Valence bonds for a Heisenberg magnet on a bow tie

Site i has spin sᵢ and spin vector Sᵢ (ħ = 1). Enclose the lowest level E₀ of total spin 1/2, for
  (a) H = S₁·S₂ + 2S₁·S₃ + S₂·S₃ + S₃·S₄ + S₃·S₅ + 3S₄·S₅, with all spins 1/2
  (b) H = S₁·S₂ + S₁·S₃ + S₂·S₃ + S₃·S₄ + S₃·S₅ + S₄·S₅, with all spins 1/2
  (c) H = 2S₁·S₂ + S₁·S₃ + S₂·S₃ + S₃·S₄ + S₃·S₅ + 2S₄·S₅, with all spins 1/2
  (d) H = S₁·S₂ + 2S₁·S₃ + 2S₂·S₃ + S₃·S₄ + S₃·S₅ + S₄·S₅, with all spins 1/2

(a) Let (i j) be the singlet ↑ᵢ↓ⱼ − ↓ᵢ↑ⱼ, and let the unpaired spin point up. A basis is a = (1 2)(3 4), b = (2 3)(4 5), c = (1 2)(4 5), d = (1 4)(2 3), e = (2 5)(3 4). The operator Tᵢⱼ = ½ − 2Sᵢ·Sⱼ is 1 minus the swap, and crossed bonds reduce by (1 3)(2 4) = (1 2)(3 4) + (1 4)(2 3) and (1 3)↑₂ = (1 2)↑₃ + (2 3)↑₁. It turns a, b, c, d, e into
  T₁₂: 2a, −c, 2c, −a, −a
  T₁₃: a + d, b + c, b + c, a + d, −a − b − c − d
  T₂₃: −d, 2b, −b, 2d, −b
  T₃₄: 2a, −e, −a, −a, 2e
  T₃₅: a + c, b + e, a + c, −a − b − c − e, b + e
  T₄₅: −c, 2b, 2c, −b, −b
Here H = 9/4 + K/2 with K = −T₁₂ − 2T₁₃ − T₂₃ − T₃₄ − T₃₅ − 3T₄₅, and
  Ka = −7a + 2c − d
  Kb = −11b − c
  Kc = −b − 11c
  Kd = a + 4b + c − 4d + e
  Ke = 3a + 5b + 2c + 2d − 3e

The characteristic polynomial is x⁵ + 36x⁴ + 488x³ + 3076x² + 8872x + 9120 = (x + 10)(x + 12)(x³ + 14x² + 60x + 76). At x = −7 − u, x³ + 14x² + 60x + 76 is −(u³ + 7u² + 11u + 1), which has no zero for u ≥ 0. The factor x + 12 vanishes at −12 and x + 10 vanishes at −10. The lowest root is −12. Hence E₀ = −15/4 = −3.75. The best single pairing, (1 3)(4 5), has −15/4, and is exact.

(b) Here H = 3/2 + K/2 with K = −T₁₂ − T₁₃ − T₂₃ − T₃₄ − T₃₅ − T₄₅, and
  Ka = −6a
  Kb = −6b
  Kc = −6c
  Kd = 2a + 2b + c − 3d + e
  Ke = 2a + 2b + c + d − 3e

The characteristic polynomial is x⁵ + 24x⁴ + 224x³ + 1008x² + 2160x + 1728 = (x + 2)(x + 4)(x + 6)³. The lowest root is −6. Hence E₀ = −3/2 = −1.5. The best single pairing, (1 3)(4 5), has −3/2, and is exact.

(c) Here H = 2 + K/2 with K = −2T₁₂ − T₁₃ − T₂₃ − T₃₄ − T₃₅ − 2T₄₅, and
  Ka = −8a + c
  Kb = −8b + c
  Kc = −10c
  Kd = 3a + 3b + c − 3d + e
  Ke = 3a + 3b + c + d − 3e

The characteristic polynomial is x⁵ + 32x⁴ + 388x³ + 2192x² + 5632x + 5120 = (x + 2)(x + 4)(x + 8)²(x + 10). The lowest root is −10. Hence E₀ = −3. The best single pairing, (1 2)(4 5), has −3, and is exact.

(d) Here H = 2 + K/2 with K = −T₁₂ − 2T₁₃ − 2T₂₃ − T₃₄ − T₃₅ − T₄₅, and
  Ka = −7a
  Kb = −9b − c
  Kc = −7c
  Kd = a + 2b + c − 6d + e
  Ke = 3a + 4b + 2c + 2d − 3e

The characteristic polynomial is x⁵ + 32x⁴ + 398x³ + 2384x² + 6769x + 7056 = (x + 7)²(x + 9)(x² + 9x + 16). The factor x² + 9x + 16 first vanishes at −9/2 − √17/2 ≈ −6.56. The lowest root is −9. Hence E₀ = −5/2 = −2.5. The best single pairing, (1 3)(4 5), has −9/4, so resonance supplies about 10% of E₀. An eigenvector is 2b + c.